The one-dimensional exponential model of [He–He–He–H]³⁺

Four electrons on a continuous line repel by w(r) = exp(−r/3), in atomic units. Fixed nuclei of charges 2, 2, 2 and 1 at x = −4, 0, 2.5 and 4 attract each with v(x) = −2 exp(−|x + 4|/3) − 2 exp(−|x|/3) − 2 exp(−|x − 2.5|/3) − exp(−|x − 4|/3). E is the lowest singlet, and E′ the lowest triplet. Nuclear repulsion is not included.

Bounds, including those on v, orbital energies and Onsager's cost, are rounded outwards (lower ones down, upper ones up). Gaps and the percentage recovered come from the printed numbers.

Cutting the line at ±10 with Neumann conditions can only lower E, and v ≥ −0.390 outside. With one, two, three or four electrons out there, their repulsion dropped and the rest bounded as below, the energy is at least −8.070 − 0.390 = −8.460, −6.033 − 2 × 0.390 = −6.813, −3.331 − 3 × 0.390 = −4.501 or −4 × 0.390 = −1.560. So a lower bound for |x| < 10 holds on the whole line, up to −8.460.

At the nuclei, v(−4) = −2 − 2 exp(−4/3) − 2 exp(−13/6) − exp(−8/3) = −2.826, v(0) = −2 exp(−4/3) − 2 − 2 exp(−5/6) − exp(−4/3) = −3.660, v(2.5) = −2 exp(−13/6) − 2 exp(−5/6) − 2 − exp(−0.5) = −3.705 and v(4) = −2 exp(−8/3) − 2 exp(−4/3) − 2 exp(−0.5) − 1 = −2.879. Inside the cuts, orbitals 1 to 5 have energies of at least −3.331, −2.959, −2.510, −2.295, −1.962. Dropping w gives E ≥ −2 × 3.331 − 2 × 2.959 = −12.580.

Onsager: w is positive definite, so the four electrons with countercharges 0.8, 1.3, 1.1 and 0.4 at −4, 0, 2.5 and 4 have energy ≥ 0, self-terms included. In place of their repulsion, v becomes −1.2 exp(−|x + 4|/3) − 0.7 exp(−|x|/3) − 0.9 exp(−|x − 2.5|/3) − 0.6 exp(−|x − 4|/3), at a cost of ½(4 + 0.8² + 1.3² + 1.1² + 0.4²)w(0) + 0.44w(1.5) + 1.43w(2.5) + 1.56w(4) + 0.88w(6.5) + 0.32w(8) ≤ 5.273. The new levels inside the cuts give E ≥ −2 × 1.458 − 2 × 1.255 − 5.273 = −10.699, recovering 66% of w's effect (about 2.83).

A preliminary trial state gives E ≤ −9.74. Bazley's inequality w ≥ P[P(w + c)⁻¹P]⁻¹P − c holds for any projection P and shift c > 0. If P keeps the orbital products with energy under the cutoff −9.74 + 6c, all others stay at or above −9.74, and a finite matrix gives the bound. Projected singly, the pairs in the orbitals (1,1,2,2), even or odd under exchange, would trade means for harmonic means:
pair | number | ⟨w⟩ | 1/⟨1/(w + 0.02)⟩ − 0.02
(1,1) even | 1 | 0.678 | 0.614
(1,2) odd | 3 | 0.588 − 0.129 ≈ 0.459 | 0.411
(1,2) even | 1 | 0.588 + 0.129 ≈ 0.717 | 0.656
(2,2) even | 1 | 0.564 | 0.442
First order is about −12.580 + 0.678 + 3 × 0.459 + 0.717 + 0.564 ≈ −9.244. The cutoff −9.62 keeps 86 singlets and gives −9.754. The best trial state's main configurations in the first eight orbitals have these uncertified weights.
orbitals | energy | in that matrix's lowest state | in the best trial state
(1,1,2,3) | −2 × 3.331 − 2.959 − 2.510 = −12.131 | 0.3407 | 0.3408
(1,1,2,4) | −2 × 3.331 − 2.959 − 2.295 = −11.916 | 0.3285 | 0.3280
(1,1,2,2) | −2 × 3.331 − 2 × 2.959 = −12.580 | 0.1362 | 0.1357
(1,2,2,3) | −3.331 − 2 × 2.959 − 2.510 = −11.759 | 0.0561 | 0.0552
(1,1,2,5) | −2 × 3.331 − 2.959 − 1.962 = −11.583 | 0.0325 | 0.0319
(1,2,3,3) | −3.331 − 2.959 − 2 × 2.510 = −11.310 | 0.0185 | 0.0193
(1,2,3,4) | −3.331 − 2.959 − 2.510 − 2.295 = −11.095 | 0.0175 | 0.0175
all others | – | 0.0700 | 0.0716

Rayleigh–Ritz with walls at ±10 gives upper bounds, and gaps are relative to w's effect, 2.83.
c | cutoff | Neumann states | lower | upper | gap | time
0.02 | −9.62 | 86 | −9.7536 | −9.7459 | 0.27% | 0.10 s
0.2 | −8.54 | 249 | −9.7497 | −9.7470 | 0.095% | 0.18 s
0.5 | −6.74 | 936 | −9.74832 | −9.74732 | 0.035% | 0.93 s
At the fixed cutoff −8.54, c = 0.01 gives −9.7508, c = 0.1 gives −9.7502, c = 0.2 gives −9.7497 and c = 0.22 gives only the omitted states' −8.54 − 6 × 0.22 = −9.86. Altogether −9.74832 ≤ E ≤ −9.74732.

The same method encloses the other state.
state | bound without w (inside the cuts) | main orbitals and weight | lower | upper | minus E
lowest triplet | −12.131 | (1,1,2,3), 45% | −9.71207 | −9.71109 | [0.03525, 0.03723]

Moving the four nuclei gives:
spacings | nuclear repulsion | that plus E | E′ − E (≥ 0 by Lieb–Mattis)
3, 1.5, 0.5 | 7.8877 | [−3.8864, −3.8848] | [0.1736, 0.1767]
3.5, 2, 1 | 6.3367 | [−4.3518, −4.3505] | [0.0814, 0.0851]
4, 2.5, 1.5 | 5.130239 | [−4.61809, −4.61708] | [0.03525, 0.03723]
4.5, 3, 2 | 4.1813 | [−4.7787, −4.7770] | [0.0128, 0.0160]
5.5, 4, 3 | 2.8232 | [−4.9440, −4.9417] | [0, 0.0041]
The total falls at each step outwards.